Spectral gap of a quantum graph with 14 vertices and 16 wires

The wires are BG, CD, FL of length 1; AB, AC, EH, EK, HN, IJ of length 2; AF, BE, CF, DG, DI, GM, HI of length 4. The Hamiltonian is −d²/dx², with ψ continuous and outgoing slopes that add up to zero at each vertex, so λ₁ = 0. Bound the gap λ₂. How far does it rise when two vertices are merged?

Bounds are rounded outwards (lower ones down, upper ones up). Percentages and ratios come from the printed bounds.

Cutting EK, FL, GM, HN or IJ disconnects the graph, so rearrangement compares it only with an interval of the same length 43 (Nicaise): λ₂ ≥ π²/1849 ≥ 0.00533.

From above, take ψ linear on each wire, with A = −6, B = −3, C = −5, D = −3, E = 8, F = −9, G = −4, H = 11, I = 7, J = 8, K = 9, L = −9, M = −6, N = 12.

wire | ℓ | ∫ψ′² | ∫ψ | ∫ψ²
AB | 2 | 9/2 | −9 | 42
AC | 2 | 1/2 | −11 | 182/3
AF | 4 | 9/4 | −30 | 228
BE | 4 | 121/4 | 10 | 196/3
BG | 1 | 1 | −7/2 | 37/3
CD | 1 | 4 | −4 | 49/3
CF | 4 | 4 | −28 | 604/3
DG | 4 | 1/4 | −14 | 148/3
DI | 4 | 25 | 8 | 148/3
EH | 2 | 9/2 | 19 | 182
EK | 2 | 1/2 | 17 | 434/3
FL | 1 | 0 | −9 | 81
GM | 4 | 1 | −20 | 304/3
HI | 4 | 4 | 36 | 988/3
HN | 2 | 1/2 | 23 | 794/3
IJ | 2 | 1/2 | 15 | 338/3
all | 43 | 331/4 | −1/2 | 5821/3

With its mean removed, λ₂ ≤ (331/4)/(5821/3 − (−1/2)²/43) = 42699/1001209 ≤ 0.04265.

On all such functions, ∫ψ′² − 0.042∫ψ² has the diagonal (1.138, 1.652, 1.652, 1.374, 1.138, 1.374, 1.374, 1.138, 0.86, 0.472, 0.472, 0.986, 0.194, 0.472) and the off-diagonals −1.007 for ℓ = 1, −0.514 for ℓ = 2 and −0.278 for ℓ = 4. Of its pivots 1.14, 1.42, 1.38, 0.640, 1.08, 1.01, 0.231, 0.835, 0.318, −0.359, 0.351, 0.376, 0.147, 0.0056, one is negative, so these functions' gap exceeds 0.042. The rest of a general ψ vanishes at the vertices, adds its energy without a cross term, and costs at least π²/16. By Cauchy–Schwarz, 1/λ₂ ≤ 1/0.042 + 16/π², so λ₂ ≥ 0.03932. Dividing the wires into equal elements, the same two arguments give:

length | nodes | lower | upper | width/upper | time
1 | 41 | 0.04095 | 0.04113 | 0.44% | 2 ms
1/2 | 84 | 0.040978 | 0.041021 | 0.10% | 5 ms
1/4 | 170 | 0.040983 | 0.040995 | 0.029% | 20 ms
1/8 | 342 | 0.0409853 | 0.0409881 | 0.0068% | 90 ms

On a wire of length ℓ, a solution of energy k² is fixed by its end values, which allows an exact count. The number of levels below k² is Σ⌊kℓ/π⌋ plus the number of negative Gaussian pivots of the vertex matrix with diagonal Σ cot kℓ and off-diagonals −1/sin kℓ.

Here every kℓ is below π, so only the pivots count.

k | pivots, A to N | count
0.20244 | 5.62, 7.01, 6.82, 3.15, 5.33, 4.97, 1.09, 4.11, 1.42, −2.22, 1.68, 1.81, 0.710, 0.00029 | 1
0.20245 | 5.62, 7.01, 6.82, 3.15, 5.33, 4.97, 1.09, 4.11, 1.42, −2.22, 1.68, 1.81, 0.710, −8.6×10⁻⁶ | 2

The count alone gives 0.0409819 ≤ λ₂ ≤ 0.0409861, and its lower bound is 7.7 times the first one. The elements' best lower bound is sharper, so in all 0.0409853 ≤ λ₂ ≤ 0.0409861.

Merging is one constraint, so the new gap lies between λ₂ and λ₃. The same count gives λ₃ ≤ 0.07451, and is repeated for seven of the 91 pairs, starting where the trial ψ differs most.

merged | trial ψ at its vertices | new λ₂ ≥ | new λ₂ ≤ | change of midpoint
F with N | −9, 12 | 0.067447 | 0.067448 | +65%
H with M | 11, −6 | 0.051866 | 0.051867 | +27%
B with H | −3, 11 | 0.065188 | 0.065189 | +59%
E with G | 8, −4 | 0.059438 | 0.059439 | +45%
F with G | −9, −4 | 0.043088 | 0.043089 | +5.1%
D with M | −3, −6 | 0.041212 | 0.041213 | +0.55%
B with G | −3, −4 | 0.041500 | 0.041501 | +1.3%

Among these, the largest rise is 65%, for F with N.